Two-electron density-matrix bounds for 2H-1,2,3-triazole (C₂H₃N₃), (6e, 5o)

The model geometry is planar C2v, with these bond lengths in Å: C1–C2 1.40; C1–N3, C2–N1 1.32; N1–N2, N2–N3 1.31; C1–H1, C2–H2 1.07; N2–H3 1.01. Angles: N3–N2–N1 115°, H2–C2–N1 122°. H is the Coulomb Hamiltonian of 6 electrons in the 5 natural orbitals of a ¹A₁ CASSCF/cc-pVDZ solution, with 15 inner orbitals (9 a₁, 6 b₂) kept full. This finite model is defined by its integrals in double precision, and its lower bounds say nothing about the continuum.

Orbitals (C2v labels; main atomic weights):
1 (b₁): π(N–N); N2 2p 71%, N1/N3 2p 28%
2 (b₁): π(C1–C2); C 2p 82%, N1/N3 2p 11%
3 (a₂): π(C–N); N1/N3 2p 76%, C 2p 23%
4 (b₁): π*(C–N, N–N); N1/N3 2p 60%, N2 2p 22%
5 (a₂): π*(C–C, C–N); C 2p 76%, N1/N3 2p 23%

The determinant Φ with occupations |22200⟩ lies at −240.7991 hartree. E is H's lowest singlet eigenvalue, in millihartree (mEh) from there, and −E will be called the correlation energy. How closely does each positivity condition bound E, and what does it forbid?

Energy bounds are rounded outwards (lower ones down, upper ones up). The gaps and percentages that follow come from the printed numbers, and are rounded down where marked ≥.

⟨H⟩ is linear in the one- and two-electron density matrices (the moments), so its minimum under conditions that every state obeys is a lower bound, here certified in interval arithmetic. The minimizing moments are called the optimum. With annihilators a, occupations n = a†a and their total N, ⟨B†B⟩ ≥ 0 for any linear combination B of monomials aa (D), a†a† (Q) or a†a (G). For aaa (T1) or a†aa (T2), the three-electron terms cancel in ⟨B†B + BB†⟩ ≥ 0. The moments are spin-invariant, and obey the sum rules ⟨X(N − 6)⟩ = ⟨XS_z⟩ = 0 for X = 1 or a†a. So the 6 electrons form 6 singlet and 9 triplet pairs, and the 4 holes 3 and 3. The 106 distinct moments fill blocks of these sizes.
operators | A₁ | A₂ | B₁ | B₂
D, Q, spin 0 | 9 | 0 | 0 | 6
D, Q, spin 1 | 4 | 0 | 0 | 6
G, spin 0 | 13 | 0 | 0 | 12
G, spin 1 | 13 | 0 | 0 | 12
T1, spin 1/2 | 0 | 20 | 20 | 0
T1, spin 3/2 | 0 | 6 | 4 | 0
T2, spin 1/2 | 0 | 62 | 63 | 0
T2, spin 3/2 | 0 | 26 | 24 | 0

H couples Φ by V = 109 mEh to a function with occupations |22020⟩ that lies Δ = 657 above it, so those two alone reach about Δ/2 − √(V² + Δ²/4) = −18. Full CI (28 ¹A₁ functions) gives a state Ψ with the leading weights |22200⟩ 0.926, |22020⟩ 0.025, |21111⟩ 0.021, |20202⟩ 0.011, |12111⟩ 0.0048, |02220⟩ 0.0042 and occupations 1.986, 1.950, 1.914, 0.093, 0.056. Ψ proves E ≤ −60.3951 and is numerically exact, so a lower bound's gap to that is its own slack. Among cheaper upper bounds, CISD (16 functions) gives −58.60 and CISDT (24 functions) gives −58.80.

In the ladder, Pauli caps each spin orbital at one electron. An eigenvalue is the least value of a condition's mean square over B with coefficients of norm 1, and the last column has those below −10⁻⁵ of the next two conditions, at each optimum.
conditions | E ≥ | gap | gap over −E | seconds | eigenvalues
D | −1484 | 1423.6049 | 2357% | 0.03 | Q −1.7, G −5.2
D+Pauli | −1244 | 1183.6049 | 1960% | 0.03 | Q −0.87, G −3.0
DQ | −125.9 | 65.5049 | 108% | 0.06 | G −0.24, T1 −0.15
DG | −78.83 | 18.4349 | 31% | 0.07 | Q −0.048, T1 −0.030
DQG | −64.20 | 3.8049 | 6.3% | 0.09 | T1 −0.0055, T2 −0.0086
DQG+T1 | −61.041 | 0.6459 | 1.1% | 0.1 | T2 −0.00099
DQG+T2 | −60.4218 | 0.0267 | 0.044% | 0.3 | T1 −0.00003
DQG+T1+T2 | −60.4197 | 0.0246 | 0.041% | 0.3 | –

D alone lets orbital 3 [π(C–N)] hold 2.54 electrons, and Pauli closes 17% of the D gap.

The D+Pauli optimum violates Q, for example on orbital 1 [π(N–N)]. For B = a†₁↑a†₁↓, B†B = (1−n₁↑)(1−n₁↓) = 1 − n₁↑ − n₁↓ + n₁↑n₁↓ has the mean 0.004 in Ψ, but −0.593 in that optimum. In all, Q closes 94% of the D+Pauli gap. Imposing this inequality alone gives E ≥ −1195, or 4.4% of the gain from Q.

The DQ optimum violates G, for example on orbitals 4 [π*(C–N, N–N)] and 5 [π*(C–C, C–N)]. Take B₁ = a†₅↓a₄↓ and B₂ = a†₄↑a₅↑.
rounded mean of | Ψ | DQ
B₁†B₁ = n₄↓(1−n₅↓) = n₄↓ − n₄↓n₅↓ | 0.042 | 0.009
B₂†B₂ = (1−n₄↑)n₅↑ = n₅↑ − n₄↑n₅↑ | 0.024 | 0.001
B₁†B₂ = a†₄↓a₅↓a†₄↑a₅↑ = a†₄↑a†₄↓a₅↓a₅↑ | 0.015 | 0.065
In the last column the cross term's size exceeds the Cauchy–Schwarz limit √(0.009×0.001) = 0.003. For B = B₁ − B₂, ⟨B†B⟩ = 0.009 + 0.001 − 2×0.065 = −0.120, against 0.036 in Ψ. In all, G closes 94% of the DQ gap. Imposing this 2×2 block alone gives E ≥ −122.3, or 5.8% of the gain from G. All of G on these 2 orbitals gives E ≥ −118.6, or 12% of that gain.

The DG optimum violates Q, for example on orbitals 1 [π(N–N)] and 4 [π*(C–N, N–N)]. For B = a†₁↑a†₄↓, B†B = (1−n₁↑)(1−n₄↓) = 1 − n₁↑ − n₄↓ + n₁↑n₄↓ has the mean 0.001 in Ψ, but −0.007 in that optimum. In all, Q closes 79% of the DG gap. Imposing this inequality alone gives E ≥ −77.94, or 6.1% of the gain from Q. All of Q on these 2 orbitals gives E ≥ −75.29, or 24% of that gain.

The DQG optimum violates T1, for example on orbitals 1 [π(N–N)], 2 [π(C1–C2)], 3 [π(C–N)], 4 [π*(C–N, N–N)] and 5 [π*(C–C, C–N)]. Take B₁ = a₃↑a₂↑a₁↓, B₂ = a₄↓a₄↑a₃↑ and B₃ = a₅↓a₄↑a₂↑ (braces are anticommutators).
rounded mean of | Ψ | DQG
{B₁†, B₁} = n₁↓n₂↑n₃↑ + (1−n₁↓)(1−n₂↑)(1−n₃↑) = 1 − n₁↓ − n₂↑ − n₃↑ + n₁↓n₂↑ + n₁↓n₃↑ + n₂↑n₃↑ | 0.9310 | 0.9298
{B₂†, B₂} = n₃↑n₄↑n₄↓ + (1−n₃↑)(1−n₄↑)(1−n₄↓) | 0.0105 | 0.0110
{B₃†, B₃} = n₂↑n₄↑n₅↓ + (1−n₂↑)(1−n₄↑)(1−n₅↓) | 0.0043 | 0.0017
{B₁†, B₂} = [n₃↑ + (1−n₃↑)]a†₁↓a†₂↑a₄↓a₄↑ = a†₁↓a†₂↑a₄↓a₄↑ | −0.0164 | −0.0247
{B₁†, B₃} = −[n₂↑ + (1−n₂↑)]a†₁↓a†₃↑a₅↓a₄↑ = −a†₁↓a†₃↑a₅↓a₄↑ | −0.0385 | −0.0436
{B₂†, B₃} = [n₄↑ + (1−n₄↑)]a†₃↑a†₄↓a₅↓a₂↑ = a†₃↑a†₄↓a₅↓a₂↑ | −0.0029 | −0.0036
For B = B₁ + 5B₂ + 12B₃, the last column gives ⟨B†B + BB†⟩ = 0.9298 + 25×0.0110 + 144×0.0017 − 10×0.0247 − 24×0.0436 − 120×0.0036 = −0.2758, against 0.3767 in Ψ. In all, T1 closes 83% of the DQG gap. Imposing this 3×3 block alone gives E ≥ −64.01, or 6.0% of the gain from T1.

The DQG optimum violates T2, for example on orbitals 2 [π(C1–C2)], 4 [π*(C–N, N–N)] and 5 [π*(C–C, C–N)]. Take B₁ = a†₅↓a₅↑a₄↑ and B₂ = a†₂↓a₄↑a₂↑.
rounded mean of | Ψ | DQG
{B₁†, B₁} = n₄↑n₅↑(1−n₅↓) + (1−n₄↑)(1−n₅↑)n₅↓ = n₅↓ + n₄↑n₅↑ − n₄↑n₅↓ − n₅↑n₅↓ | 0.0059 | 0.0063
{B₂†, B₂} = n₂↑(1−n₂↓)n₄↑ + (1−n₂↑)n₂↓(1−n₄↑) | 0.0027 | 0.0000
{B₁†, B₂} = −[n₄↑ + (1−n₄↑)]a†₂↓a†₅↑a₅↓a₂↑ = −a†₂↓a†₅↑a₅↓a₂↑ | −0.0034 | −0.0045
In the last column B₂ has a mean square of about zero, which by Cauchy–Schwarz leaves no room for such a cross term. For B = B₁ + 2B₂, ⟨B†B + BB†⟩ = 0.0063 + 4×0.0000 − 4×0.0045 = −0.0117, against 0.0031 in Ψ. In all, T2 closes 99.3% of the DQG gap. Imposing this 2×2 block alone gives E ≥ −63.99, or 5.6% of the gain from T2. All of T2 on these 3 orbitals gives E ≥ −63.74, or 12% of that gain.

The DQG+T1 optimum violates T2, for example on orbitals 1 [π(N–N)], 2 [π(C1–C2)], 3 [π(C–N)], 4 [π*(C–N, N–N)] and 5 [π*(C–C, C–N)]. Take B₁ = a†₁↓a₄↑a₃↑, B₂ = a†₂↓a₅↑a₂↑, B₃ = a†₄↓a₅↑a₄↑ and B₄ = a†₁↓a₅↑a₁↑, with {B₁†, B₂} = 0.
rounded mean of | Ψ | DQG+T1
{B₁†, B₁} = (1−n₁↓)n₃↑n₄↑ + n₁↓(1−n₃↑)(1−n₄↑) = n₁↓ − n₁↓n₃↑ − n₁↓n₄↑ + n₃↑n₄↑ | 0.01490 | 0.01522
{B₂†, B₂} = n₂↑(1−n₂↓)n₅↑ + (1−n₂↑)n₂↓(1−n₅↑) | 0.01429 | 0.01455
{B₃†, B₃} = n₄↑(1−n₄↓)n₅↑ + (1−n₄↑)n₄↓(1−n₅↑) | 0.00587 | 0.00619
{B₄†, B₄} = n₁↑(1−n₁↓)n₅↑ + (1−n₁↑)n₁↓(1−n₅↑) | 0.00093 | 0.00068
{B₁†, B₃} = −[n₄↑ + (1−n₄↑)]a†₃↑a†₄↓a₅↑a₁↓ = −a†₃↑a†₄↓a₅↑a₁↓ | −0.00359 | −0.00392
{B₁†, B₄} = [(1−n₁↓) + n₁↓]a†₃↑a†₄↑a₅↑a₁↑ = a†₃↑a†₄↑a₅↑a₁↑ | −0.00072 | −0.00040
{B₂†, B₃} = [n₅↑ + (1−n₅↑)]a†₂↑a†₄↓a₄↑a₂↓ = a†₂↑a†₄↓a₄↑a₂↓ | −0.00823 | −0.00844
{B₂†, B₄} = [n₅↑ + (1−n₅↑)]a†₁↓a†₂↑a₂↓a₁↑ = a†₁↓a†₂↑a₂↓a₁↑ | −0.00033 | −0.00035
{B₃†, B₄} = [n₅↑ + (1−n₅↑)]a†₁↓a†₄↑a₄↓a₁↑ = a†₁↓a†₄↑a₄↓a₁↑ | 0.00077 | 0.00087
For B = B₁ + 2B₂ + 4B₃ − 3B₄, the last column gives ⟨B†B + BB†⟩ = 0.01522 + 4×0.01455 + 16×0.00619 + 9×0.00068 − 8×0.00392 + 6×0.00040 − 16×0.00844 + 12×0.00035 − 24×0.00087 = −0.00210, against 0.00375 in Ψ. In all, T2 closes 96% of the DQG+T1 gap. Imposing this 4×4 block alone gives E ≥ −61.032, or 1.4% of the gain from T2.

The optima's moments, here and above, are uncertified. In this selection, n with no arrow counts both spins, and S is an orbital's spin.
rounded mean of | Ψ | DQG+T1+T2 | DQG+T1 | DQG | DQ
n₁ | 1.986 | 1.986 | 1.985 | 1.982 | 1.974
n₂ | 1.950 | 1.950 | 1.949 | 1.943 | 1.870
n₃ | 1.914 | 1.914 | 1.914 | 1.910 | 1.860
n₄ | 0.093 | 0.093 | 0.095 | 0.102 | 0.156
n₅ | 0.056 | 0.057 | 0.058 | 0.064 | 0.140
a†₄↑a†₄↓a₃↓a₃↑ | −0.157 | −0.157 | −0.158 | −0.161 | −0.269
a†₅↑a†₅↓a₂↓a₂↑ | −0.105 | −0.105 | −0.107 | −0.115 | −0.253
a†₄↑a†₄↓a₁↓a₁↑ | −0.063 | −0.063 | −0.065 | −0.064 | −0.084
S₂·S₄ | −0.012 | −0.012 | −0.013 | −0.015 | −0.005
S₃·S₅ | −0.011 | −0.011 | −0.011 | −0.011 | −0.002

So −60.4197 ≤ E ≤ −60.3951. CISD provably holds at least 58.60/64.20 ≥ 91.2% of the correlation energy by DQG, and 58.60/60.4197 ≥ 96.9% by DQG+T1+T2.